Lower bounds from smaller clusters, for an exciton on a neutral donor with hole mass 1 and electron mass 10 in a plane

Four point charges move in a continuous plane, with H = Σ pᵢ²/2mᵢ + Σᵢ<ⱼ qᵢqⱼ/rᵢⱼ and ħ = 1. Particles 1 to 4 have charges +1, −1, −1, +1 and masses ∞, 10, 10, 1. E is the bottom of the spectrum, with identical particles symmetric in space. Labels such as 12 name groups of particles. Bound E by splitting H.

Bounds are rounded outwards (lower ones down, upper ones up). Gaps, and percentages of them, come from the printed numbers.

If H is split into pieces, E is at least the sum of their ground energies. An attraction −g/r with kinetic energy νk²/2, where the momentum k is conjugate to the separation, has the ground energy −2g²/ν. An isolated pair has ν = 1/mᵢ + 1/mⱼ:
attracting pairs | g | ν | energy alone
12, 13 | 1 | 0.1 | −20
24, 34 | 1 | 1.1 | −20/11

Drop the repulsions (14, 23) and divide each particle's kinetic energy equally among its attractions. Rounded down, the pairs get ν₁₂ = ν₁₃ = 0.05; ν₂₄ = ν₃₄ = 0.55, so E ≥ −2[2 × 1/0.05 + 2 × 1/0.55] ≥ −87.273. Better, particle 2 gives all to 12; 3 gives all to 13; 4 gives 0.5 to 24 and 0.5 to 34. Then ν₁₂ = ν₁₃ = 0.1; ν₂₄ = ν₃₄ = 0.5, and E ≥ −2[2 × 1/0.1 + 2 × 1/0.5] = −48.000.

Any combination Σcₙpₙ with cⱼ − cᵢ = 1 (and c₁ = 0) is conjugate to the separation of i and j. A semidefinite program picks
k₁₂ = p₂ + 0.001p₃ + 0.133p₄, ν₁₂ = 0.0994
k₁₃ = 0.001p₂ + p₃ + 0.133p₄, ν₁₃ = 0.0994
k₂₄ = −0.031p₂ + 0.005p₃ + 0.969p₄, ν₂₄ = 0.529
k₃₄ = 0.005p₂ − 0.031p₃ + 0.969p₄, ν₃₄ = 0.529
To three decimals, Σνk² is 0.1p₂² + 0.1p₃² + 0.997p₄², and twice the kinetic energy is 0.1p₂² + 0.1p₃² + p₄². Unrounded, the latter minus the former is positive semidefinite. So E ≥ −2[2 × 1/0.0994 + 2 × 1/0.529] ≥ −47.803.

A triple can also keep part of a repulsion. Each takes a positive part of the kinetic form, which fixes its three ν (rounded here, with their shares of the isolated values; the rest of each is spent in triples that lack that pair). Its energy is at least inf (hφ)/φ for its Hamiltonian h and any φ > 0 (Barta). Here log φ is a polynomial of 255 terms in compactified distances, and Bernstein expansions verify the infimum. With optimized shares:
123: potential −0.85/r₁₂ − 0.85/r₁₃ + 1/r₂₃, with ν₁₂ = 0.08159 (82%), ν₁₃ = 0.08159 (82%), ν₂₃ = 0.15961 (80%). Its pair 12 alone would have −17.71, and the triple is above −18.3586.
124 (and likewise 134): potential −0.15/r₁₂ − 0.88/r₂₄ + 0.5/r₁₄, with ν₁₂ = 0.01834 (18%), ν₂₄ = 0.48032 (44%), ν₁₄ = 0.39574 (40%). Its pair 24 alone would have −3.225, and the triple is above −3.3203.
234: potential −0.12/r₂₄ − 0.12/r₃₄, with ν₂₄ = 0.1895 (17%), ν₃₄ = 0.1895 (17%), ν₂₃ < 0.0001. Its pair 24 alone would have −0.1520, and the triple is above −0.6097.
So E ≥ −18.3586 − 2 × 3.3203 − 0.6097 ≥ −25.609.

From above, 200 correlated Gaussians give E ≤ −24.289, in ball arithmetic. Relative to that energy:
pieces | E ≥ | gap | seconds
pairs, equal shares | −87.273 | 259% | –
pairs, tuned shares | −48.000 | 98% | –
pairs, mixed momenta | −47.803 | 97% | 0.02
triples | −25.609 | 5.4% | 89
Thus −25.609 ≤ E ≤ −24.289, from the row for triples. Triples close 94% of the gap that pairs leave.

The rest is uncertified. The triples' own trial energies add up to −25.098, so up to about 39% of their gap comes from bounding them, and the rest from the splitting. With the repulsions dropped, the best triples would give about −47.0. In the Gaussian state the repulsion is 3.47 (14) and 11.9 (23), or 65% of the pairs' gap of 23.514. Each triple's mean in that state exceeds its bound. The last column is the loss, relative to |E|, of the best splitting without that triple and its copies.
triple | mean | excess, over all copies | loss without it
123 | −17.9832 | 0.3754 | 64%
124 (×2) | −2.8882 | 0.8642 | 17%
234 | −0.5296 | 0.0801 | under 0.5%

The relaxations' optimal ⟨1/r⟩, beside the Gaussian state's:
pairs | coupling | pairs' optimum | triples' optimum | Gaussians
12, 13 | −1 | 40.2 | 27 | 28.4
14 | +1 | dropped | 3.1 | 3.47
23 | +1 | dropped | 9.6 | 11.9
24, 34 | −1 | 7.56 | 4.5 | 3.59